The transverse-field Ising model on a polyhedron of 8 triangles and 2 quadrilaterals, at Γ = 0.5

With Pauli matrices on 8 sites, H = C − Γ Σ Xᵢ and C = Σ J ZᵢZⱼ over 16 bonds:
J = 2 on 1–3, 1–4, 2–5, 4–7, 5–8, 6–7
J = 1 on 3–6
J = −1 on 1–2, 2–3, 3–4, 3–5, 4–5, 4–6, 5–6, 6–8, 7–8
Bound the lowest energy E₀.

Bounds are rounded outwards (lower ones down, upper ones up), and the values g(b) are rounded down before they are summed. Errors come from the printed bounds.

C is least, −16, in 2 configurations, such as {3,4,5,6} down, which frustrates 2–3, 3–6, 6–8. So −16 − 8×0.5 = −20 ≤ E₀ ≤ −16. Give each site half of its bonds' energy, of size at most ½Σ|J|. Xᵢ anticommutes with that, so E₀ ≥ −2×√(0.5² + 2²) − 2×√(0.5² + 2.5²) − 2×√(0.5² + 3²) − 2×√(0.5² + 3.5²) ≥ −22.376. That ignores frustration. Sharing out only 0.2C, and bounding the rest by C's minimum, E₀ ≥ −0.8×16 − 2×√(0.5² + 0.4²) − 2×√(0.5² + 0.5²) − 2×√(0.5² + 0.6²) − 2×√(0.5² + 0.7²) ≥ −18.778.

No off-diagonal element is positive, so E₀ ≥ min Hψ/ψ over configurations, for any ψ > 0 (Barta). Take ψ = r^(C/2) with r = 0.64. If flipping site i raises C by 2bᵢ, then Hψ/ψ = Σ g(bᵢ) with g(b) = −b/2 − 0.5×0.64ᵇ, which is at least −3.522 at b = 7, −3.035 at 6, −2.554 at 5, −2.084 at 4, −1.632 at 3, −1.205 at 2, −0.82 at 1, −0.5 at 0, −0.282 at −1, −0.221 at −2, −0.408 at −3, −0.981 at −4, −2.157 at −5, −4.276 at −6, −7.869 at −7. The worst configuration at each value of C:
C | configurations | down spins of the worst | Hψ/ψ
−16 | 2 | {3,4,5,6} | 2g(7) + 2g(5) + 4g(2) ≥ −16.972
−12 | 8 | {3,4,5} | 3g(5) + 2g(4) + g(2) + g(1) + g(−2) ≥ −14.076
−10 | 6 | {1,4,5,6} | 2g(5) + g(4) + 3g(2) + g(1) + g(−1) ≥ −11.909
−8 | 10 | {1,7} | g(7) + 2g(4) + 2g(3) + g(−1) + 2g(−2) ≥ −11.678
−6 | 28 | {1,3,4,5,6} | g(7) + g(5) + g(3) + 2g(2) + g(0) + g(−2) + g(−5) ≥ −12.996
−4 | 18 | {2,4,5,6} | 2g(5) + g(4) + g(2) + g(1) + g(−1) + 2g(−4) ≥ −11.461
−2 | 40 | {3,4,6} | 3g(5) + 2g(0) + 2g(−2) + g(−7) ≥ −16.973
0 | 38 | {1,3,7} | g(6) + g(5) + g(3) + g(−1) + g(−2) + g(−3) + 2g(−4) ≥ −10.094
2 | 22 | {2,3,5,6} | 2g(2) + 2g(1) + g(0) + g(−1) + g(−2) + g(−7) ≥ −12.922
4 | 36 | {2,4,5} | g(4) + g(3) + g(1) + 2g(−1) + 2g(−4) + g(−6) ≥ −11.338
6 | 18 | {1,4,7} | 2g(2) + 2g(−1) + 2g(−2) + g(−3) + g(−7) ≥ −11.693
8 | 14 | {1,3,4,6} | g(5) + g(1) + g(0) + g(−2) + 2g(−4) + g(−5) + g(−7) ≥ −16.083
10 | 12 | {1,3,4,7} | g(4) + g(−1) + 2g(−2) + g(−4) + 3g(−5) ≥ −10.26
12 | 2 | {1,3,6,7} | g(3) + 2g(−1) + 2g(−4) + g(−5) + 2g(−6) ≥ −14.867
18 | 2 | {1,3,4,6,7} | g(−3) + 4g(−4) + 2g(−5) + g(−7) ≥ −16.515
So Barta's bound is E₀ ≥ −16.973.

The eigenvector certifies −16.33282 ≤ E₀ ≤ −16.33281. It has mean X ≈ 0.17, and weight ≈ 0.93 on the 2 minima of C. Optimized Barta and Rayleigh bounds, with sizes counted after symmetry, and errors from that upper end relative to the 0.33281 that it gains below −16:
  log ψ ∝ C (1 parameter): −16.971 (192%) and −16.233 (30%)
  a weight per bond (9 parameters): −16.380 (14%) and −16.296 (11%)
  + ZᵢZⱼ at distance 2 (15 parameters): −16.349 (4.9%) and −16.319 (4.1%)
  + all ZᵢZⱼ (16 parameters): −16.346 (4.0%) and −16.321 (3.5%)
  + any function of each bᵢ (31 parameters, 0.2 s): −16.33344 (0.19%) and −16.33223 (0.17%)
Minimizing ⟨H⟩ subject only to ⟨O†O⟩ ≥ 0 needs no enumeration. It gives −16.433 (30%; 53 moments) with O spanned by 1 and single Paulis, −16.412 (24%; 130 moments) with bond ZZ too and −16.33304 (0.069%; 812 moments, 0.7 s) with all bond strings.

The two simple lower bounds at other fields, each retuned, with wC shared out among the sites and the rest bounded by C's minimum:
Γ | w | anticommutation ≥ | r | Barta ≥ | E₀ ≤
0.25 | 0.1 | −17.39 | 0.574 | −16.38 | −16.08
1 | 0.4 | −21.56 | 0.725 | −18.72 | −17.30
3 | 1 | −32.73 | 0.8608 | −29.83 | −27.11
10 | 1 | −83.09 | 0.9519 | −82.04 | −80.85